Concavity between exact solutions for a sextic potential in five dimensions

(a) A particle in five dimensions has H = −∇² + V with V = r⁶ + 2r⁴ − 10r² (ħ²/2m = 1). E₀ is its lowest energy with angular momentum ℓ = 1. Enclose E₀ using nearby potentials whose lowest states are known in closed form.
(b) As in (a), with V = r⁶ + 2r⁴ − 12r² and ℓ = 2.
(c) As in (a), with V = r⁶ + 2r⁴ − 14r² and ℓ = 3.

Bounds, including those on roots, are rounded outwards (lower ones down, upper ones up). Gaps and percentages come from the rounded numbers as printed.

(a) Writing ψ = rYf(r), with Y a spherical harmonic, makes f a radial function in 7 dimensions, with ∇²f = f″ + 6f′/r and weight r⁶.

Let λ be the coefficient of r² in V, here −10. The lowest level E(λ) is a minimum of linear functions, so it is concave. With φ = e^(−r⁴/4 − r²/2),
  Hφ = [(λ + 8)r² + 7]φ
  H(r²φ) = [(λ + 12)r⁴ + 11r² − 14]φ
  H(r⁴φ) = [(λ + 16)r⁶ + 15r⁴ − 36r²]φ
At λ = −4N − 8, H keeps polynomials of degree N in r², times φ. The N + 1 eigenfunctions so found have at most N nodes, so they are the lowest.

N = 0, λ = −8: E = 7.

N = 1, λ = −12: the matrix [[7, −14], [−4, 11]] has the characteristic polynomial E² − 18E + 21, with lowest root 9 − 2√15, between 1.254 and 1.2541.

N = 2, λ = −16: the matrix [[7, −14, 0], [−8, 11, −36], [0, −4, 15]] has the characteristic polynomial E³ − 33E² + 91E + 1533, with lowest root between −5.2519 and −5.2518.

The chord from N = 0 to 1 lies under the curve, so E₀ ≥ (1/2)(7) + (1/2)(1.254) ≥ 4.127. The chord from N = 2 to 1, continued, lies over it: E₀ ≤ (3/2)(1.2541) − (1/2)(−5.2519) ≤ 4.5071.

A trial state does better. Take f = φ = r² e^(−2r²), so that f′/φ = 2/r − 4r. Averaging over the normalized φ², ⟨rⁿ⁺²⟩/⟨rⁿ⟩ = (n + 11)/8, so ⟨1/r²⟩ = 8/9, ⟨r²⟩ = 11/8, ⟨r⁴⟩ = 143/64 and ⟨r⁶⟩ = 2145/512. Then
  kinetic = ⟨16r² − 16 + 4/r²⟩ = 22 − 16 + 32/9 = 86/9
  potential = ⟨r⁶ + 2r⁴ − 10r²⟩ = 2145/512 + 143/32 − 55/4 = −2607/512
and E₀ ≤ 86/9 − 2607/512 = 20569/4608 < 4.4638.

So 4.1270 ≤ E₀ ≤ 4.4638, a gap of 2.9% of the height above the bottom of the well (11.6). Numerically (uncertified) E₀ ≈ 4.21725. On the same scale the lower bound misses it by 0.78%, and the upper bounds 4.5071 and 4.4638 by 2.5% and 2.1%.

(b) Writing ψ = r²Yf(r), with Y a spherical harmonic, makes f a radial function in 9 dimensions, with ∇²f = f″ + 8f′/r and weight r⁸.

Let λ be the coefficient of r² in V, here −12. With φ = e^(−r⁴/4 − r²/2),
  Hφ = [(λ + 10)r² + 9]φ
  H(r²φ) = [(λ + 14)r⁴ + 13r² − 18]φ
  H(r⁴φ) = [(λ + 18)r⁶ + 17r⁴ − 44r²]φ
At λ = −4N − 10, H keeps polynomials of degree N in r², times φ.

N = 0, λ = −10: E = 9.

N = 1, λ = −14: the matrix [[9, −18], [−4, 13]] has the characteristic polynomial E² − 22E + 45, with lowest root 11 − 2√19, between 2.2822 and 2.2823.

N = 2, λ = −18: the matrix [[9, −18, 0], [−8, 13, −44], [0, −4, 17]] has the characteristic polynomial E³ − 39E² + 171E + 2043, with lowest root between −5.1368 and −5.1367.

The chord from N = 0 to 1 lies under the curve, so E₀ ≥ (1/2)(9) + (1/2)(2.2822) ≥ 5.6411. The chord from N = 2 to 1, continued, lies over it: E₀ ≤ (3/2)(2.2823) − (1/2)(−5.1368) ≤ 5.9919.

A trial state does better. Take f = φ = r² e^(−2r²), so that f′/φ = 2/r − 4r. Averaging over the normalized φ², ⟨rⁿ⁺²⟩/⟨rⁿ⟩ = (n + 13)/8, so ⟨1/r²⟩ = 8/11, ⟨r²⟩ = 13/8, ⟨r⁴⟩ = 195/64 and ⟨r⁶⟩ = 3315/512. Then
  kinetic = ⟨16r² − 16 + 4/r²⟩ = 26 − 16 + 32/11 = 142/11
  potential = ⟨r⁶ + 2r⁴ − 12r²⟩ = 3315/512 + 195/32 − 39/2 = −3549/512
and E₀ ≤ 142/11 − 3549/512 = 33665/5632 < 5.9775.

So 5.6411 ≤ E₀ ≤ 5.9775, a gap of 2.1% of the height above the bottom of the well (15.9). Numerically (uncertified) E₀ ≈ 5.72559. On the same scale the lower bound misses it by 0.53%, and the upper bounds 5.9919 and 5.9775 by 1.7% and 1.6%.

(c) Writing ψ = r³Yf(r), with Y a spherical harmonic, makes f a radial function in 11 dimensions, with ∇²f = f″ + 10f′/r and weight r¹⁰.

Let λ be the coefficient of r² in V, here −14. With φ = e^(−r⁴/4 − r²/2),
  Hφ = [(λ + 12)r² + 11]φ
  H(r²φ) = [(λ + 16)r⁴ + 15r² − 22]φ
  H(r⁴φ) = [(λ + 20)r⁶ + 19r⁴ − 52r²]φ
At λ = −4N − 12, H keeps polynomials of degree N in r², times φ.

N = 0, λ = −12: E = 11.

N = 1, λ = −16: the matrix [[11, −22], [−4, 15]] has the characteristic polynomial E² − 26E + 77, with lowest root 13 − 2√23, between 3.4083 and 3.4084.

N = 2, λ = −20: the matrix [[11, −22, 0], [−8, 15, −52], [0, −4, 19]] has the characteristic polynomial E³ − 45E² + 275E + 2497, with lowest root between −4.8381 and −4.838.

The chord from N = 0 to 1 lies under the curve, so E₀ ≥ (1/2)(11) + (1/2)(3.4083) ≥ 7.2041. The chord from N = 2 to 1, continued, lies over it: E₀ ≤ (3/2)(3.4084) − (1/2)(−4.8381) ≤ 7.5317.

A trial state does better. Take f = φ = r³ e^(−9r²/4), so that f′/φ = 3/r − 9r/2. Averaging over the normalized φ², ⟨rⁿ⁺²⟩/⟨rⁿ⟩ = (n + 17)/9, so ⟨1/r²⟩ = 3/5, ⟨r²⟩ = 17/9, ⟨r⁴⟩ = 323/81 and ⟨r⁶⟩ = 2261/243. Then
  kinetic = ⟨81r²/4 − 27 + 9/r²⟩ = 153/4 − 27 + 27/5 = 333/20
  potential = ⟨r⁶ + 2r⁴ − 14r²⟩ = 2261/243 + 646/81 − 238/9 = −2227/243
and E₀ ≤ 333/20 − 2227/243 = 36379/4860 < 7.4854.

So 7.2041 ≤ E₀ ≤ 7.4854, a gap of 1.4% of the height above the bottom of the well (20.5). Numerically (uncertified) E₀ ≈ 7.28377. On the same scale the lower bound misses it by 0.39%, and the upper bounds 7.5317 and 7.4854 by 1.2% and 0.98%.